Two-electron density-matrix bounds for HBeBH, (5e, 8o)

The model geometry is linear, with these bond lengths in Å: Be–B 1.81; Be–H1 1.34; B–H2 1.20. H is the Coulomb Hamiltonian of 5 electrons in the 8 natural orbitals of a ²B₂ CASSCF/cc-pVDZ solution, with 3 inner orbitals (3 a₁) kept full. This finite model is defined by its integrals in double precision, and its lower bounds say nothing about the continuum.

Orbitals (C2v labels; main atomic weights; outer means beyond the valence shells):
1 (a₁): σ(B–H2); H2 1s 48%, B 2p 32%
2 (a₁): σ(Be–H1); H1 1s 70%, Be 2s 21%
3 (b₂): B 2pπ
4 (a₁): σ*(Be–H1, B–H2); H2 1s 32%, B 2s 23%, Be 2s 15%
5 (a₁): σ*(Be–H1, B–H2); Be 2s 24%, Be 2p 20%, H2 1s 19%
6 (b₁), 7 (b₁), 8 (b₂): partly outer π

The determinant Φ with occupations |22100000⟩ and unpaired spins up lies at −40.3782 hartree. E is H's lowest doublet eigenvalue, in millihartree (mEh) from there, and −E will be called the correlation energy. How closely does each positivity condition bound E, and what does it forbid?

Energy bounds are rounded outwards (lower ones down, upper ones up). The gaps and percentages that follow come from the printed numbers, and are rounded down where marked ≥.

⟨H⟩ is linear in the one- and two-electron density matrices (the moments), so its minimum under conditions that every state obeys is a lower bound, here certified in interval arithmetic. The minimizing moments are called the optimum. With annihilators a, occupations n = a†a and their total N, ⟨B†B⟩ ≥ 0 for any linear combination B of monomials aa (D), a†a† (Q) or a†a (G). For aaa (T1) or a†aa (T2), the three-electron terms cancel in ⟨B†B + BB†⟩ ≥ 0. With S_z = S = 1/2, the sum rules are ⟨X(N↑ − 3)⟩ = ⟨X(N↓ − 2)⟩ = ⟨XS₊⟩ = 0 for X = 1 or a†a. They fix 3 ↑↑, 6 ↑↓ and 1 ↓↓ electron pairs, and 10, 30 and 15 hole pairs. The 876 distinct moments fill blocks of these sizes.
operators | A₁ | A₂ | B₁ | B₂
D, Q, ΔS_z = 0 | 24 | 8 | 16 | 16
D, Q, ΔS_z = ±1 | 8 | 4 | 8 | 8
G, ΔS_z = 0 | 48 | 16 | 32 | 32
G, ΔS_z = ±1 | 24 | 8 | 16 | 16
T1, ΔS_z = ±1/2 | 64 | 48 | 56 | 56
T1, ΔS_z = ±3/2 | 12 | 16 | 14 | 14
T2, ΔS_z = ±1/2 | 224 | 144 | 184 | 184
T2, ΔS_z = ±3/2 | 64 | 48 | 56 | 56

H couples Φ by V = 100 mEh to a function with occupations |20100002⟩ that lies Δ = 1487 above it, so those two alone reach about Δ/2 − √(V² + Δ²/4) = −6.7. Full CI (252 ²B₂ functions) gives a state Ψ with the leading weights |22100000⟩ 0.970, |20100002⟩ 0.0039, |20111000⟩ 0.0038, |02120000⟩ 0.0035, |02111000⟩ 0.0033, |02100200⟩ 0.0030 and occupations 1.974, 1.967, 1.000, 0.018, 0.016, 0.009, 0.008, 0.008. Ψ proves E ≤ −46.7969 and is numerically exact, so a lower bound's gap to that is its own slack. Among cheaper upper bounds, CISD (60 functions) gives −46.11, CISDT (154 functions) gives −46.16 and CISDTQ (233 functions) gives −46.7969, with excitations counted by orbital occupations.

In the ladder, Pauli caps each spin orbital at one electron. An eigenvalue is the least value of a condition's mean square over B with coefficients of norm 1, and the last column has those below −10⁻⁵ of the next two conditions, at each optimum.
conditions | E ≥ | gap | gap over −E | seconds | eigenvalues
D | −1779 | 1732.2031 | 3702% | 0.5 | Q −1.5, G −3.8
D+Pauli | −1085 | 1038.2031 | 2219% | 0.5 | Q −1.0, G −2.5
DQ | −69.1 | 22.3031 | 48% | 0.6 | G −0.081, T1 −0.043
DG | −47.329 | 0.5321 | 1.1% | 0.9 | Q −0.0035, T1 −0.0049
DQG | −47.166 | 0.3691 | 0.79% | 0.9 | T1 −0.00094, T2 −0.0037
DQG+T1 | −46.9803 | 0.1834 | 0.39% | 1.6 | T2 −0.0027
DQG+T2 | −46.7980 | 0.0011 | 0.0024% | 11 | –
DQG+T1+T2 | −46.7980 | 0.0011 | 0.0024% | 13 | –

D alone lets orbital 1 [σ(B–H2)] hold 2.50 electrons, and Pauli closes 40% of the D gap.

The D+Pauli optimum violates Q, for example on orbital 1 [σ(B–H2)]. For B = a†₁↑a†₁↓, B†B = (1−n₁↑)(1−n₁↓) = 1 − n₁↑ − n₁↓ + n₁↑n₁↓ has the mean 0.012 in Ψ, but −0.980 in that optimum. In all, Q closes 98% of the D+Pauli gap. Imposing this inequality alone gives E ≥ −568, or 51% of the gain from Q.

The DQ optimum violates G, for example on orbitals 1 [σ(B–H2)] and 2 [σ(Be–H1)]. For B = a†₁↑a₂↑, B†B = (1−n₁↑)n₂↑ = n₂↑ − n₁↑n₂↑ has the mean 0.012 in Ψ, but −0.022 in that optimum. In all, G closes 98% of the DQ gap. Imposing this inequality alone gives E ≥ −68.8, or 1.4% of the gain from G. All of G on these 2 orbitals gives E ≥ −63.18, or 27% of that gain.

Q closes 31% of the DG gap. Its eigenvalue −0.0035 at that optimum belongs to B = 0.77 a†₁↑a†₁↓ + 0.58 a†₂↑a†₂↓ + 0.14 a†₂↑a†₅↓ + 0.11 a†₂↑a†₄↓ − 0.10 a†₂↓a†₅↑ + …

The DQG optimum violates T1, for example on orbitals 2 [σ(Be–H1)], 3 [B 2pπ] and 8 [partly outer π]. Take B₁ = a₃↑a₂↓a₂↑ and B₂ = a₈↓a₈↑a₃↑ (braces are anticommutators).
rounded mean of | Ψ | DQG
{B₁†, B₁} = n₂↑n₂↓n₃↑ + (1−n₂↑)(1−n₂↓)(1−n₃↑) = 1 − n₂↑ − n₂↓ − n₃↑ + n₂↑n₂↓ + n₂↑n₃↑ + n₂↓n₃↑ | 0.9823 | 0.9836
{B₂†, B₂} = n₃↑n₈↑n₈↓ + (1−n₃↑)(1−n₈↑)(1−n₈↓) | 0.0050 | 0.0036
{B₁†, B₂} = [n₃↑ + (1−n₃↑)]a†₂↑a†₂↓a₈↓a₈↑ = a†₂↑a†₂↓a₈↓a₈↑ | −0.0619 | −0.0624
In the last column the cross term's size exceeds the Cauchy–Schwarz limit √(0.9836×0.0036) = 0.0595. For B = B₁ + 14B₂, ⟨B†B + BB†⟩ = 0.9836 + 196×0.0036 − 28×0.0624 = −0.0580, against 0.2291 in Ψ. In all, T1 closes 50% of the DQG gap. Imposing this 2×2 block alone gains next to nothing. All of T1 on these 3 orbitals gives E ≥ −47.164, or 1.1% of the gain from T1.

The DQG optimum violates T2, for example on orbitals 2 [σ(Be–H1)], 3 [B 2pπ] and 8 [partly outer π]. Take B₁ = a†₈↓a₃↑a₂↑ and B₂ = a†₂↓a₈↑a₃↑.
rounded mean of | Ψ | DQG
{B₁†, B₁} = n₂↑n₃↑(1−n₈↓) + (1−n₂↑)(1−n₃↑)n₈↓ = n₈↓ + n₂↑n₃↑ − n₂↑n₈↓ − n₃↑n₈↓ | 0.9823 | 0.9840
{B₂†, B₂} = (1−n₂↓)n₃↑n₈↑ + n₂↓(1−n₃↑)(1−n₈↑) | 0.0051 | 0.0033
{B₁†, B₂} = [n₃↑ + (1−n₃↑)]a†₂↑a†₂↓a₈↓a₈↑ = a†₂↑a†₂↓a₈↓a₈↑ | −0.0619 | −0.0624
In the last column the cross term's size exceeds the Cauchy–Schwarz limit √(0.9840×0.0033) = 0.0570. For B = B₁ + 13B₂, ⟨B†B + BB†⟩ = 0.9840 + 169×0.0033 − 26×0.0624 = −0.0807, against 0.2348 in Ψ. In all, T2 closes 99.7% of the DQG gap. Imposing this 2×2 block alone gives E ≥ −47.161, or 1.4% of the gain from T2. All of T2 on these 3 orbitals gives E ≥ −47.152, or 3.8% of that gain.

The DQG+T1 optimum violates T2, for example on orbitals 1 [σ(B–H2)] and 8 [partly outer π]. For B = a†₈↓a₈↑a₁↓, {B†, B} = n₁↓n₈↑(1−n₈↓) + (1−n₁↓)(1−n₈↑)n₈↓ = n₈↓ + n₁↓n₈↑ − n₁↓n₈↓ − n₈↑n₈↓ has the mean 0.0002 in Ψ, but −0.0008 in that optimum. In all, T2 closes 99.4% of the DQG+T1 gap. Imposing this inequality alone gives E ≥ −46.9796, or 0.4% of the gain from T2. All of T2 on these 2 orbitals gives E ≥ −46.9796, or 0.4% of that gain.

The optima's moments, here and above, are uncertified. In this selection, n with no arrow counts both spins, and S is an orbital's spin.
rounded mean of | Ψ | DQG+T1+T2 | DQG+T1 | DQG | DQ
n₁ | 1.974 | 1.974 | 1.974 | 1.974 | 1.967
n₂ | 1.967 | 1.967 | 1.967 | 1.966 | 1.966
n₃ | 1.000 | 1.000 | 1.000 | 1.000 | 0.970
n₄ | 0.018 | 0.018 | 0.018 | 0.018 | 0.024
n₅ | 0.016 | 0.016 | 0.016 | 0.016 | 0.021
n₆ | 0.009 | 0.009 | 0.009 | 0.009 | 0.018
n₇ | 0.008 | 0.008 | 0.008 | 0.009 | 0.018
n₈ | 0.008 | 0.008 | 0.008 | 0.008 | 0.015
a†₈↑a†₈↓a₂↓a₂↑ | −0.062 | −0.062 | −0.062 | −0.062 | −0.084
a†₄↑a†₄↓a₁↓a₁↑ | −0.059 | −0.059 | −0.059 | −0.059 | −0.087
a†₆↑a†₆↓a₁↓a₁↑ | −0.055 | −0.055 | −0.055 | −0.056 | −0.091
S₄·S₅ | −0.005 | −0.005 | −0.005 | −0.005 | −0.001

So −46.7980 ≤ E ≤ −46.7969. CISD provably holds at least 46.11/47.166 ≥ 97.7% of the correlation energy by DQG, and 46.11/46.7980 ≥ 98.5% by DQG+T1+T2.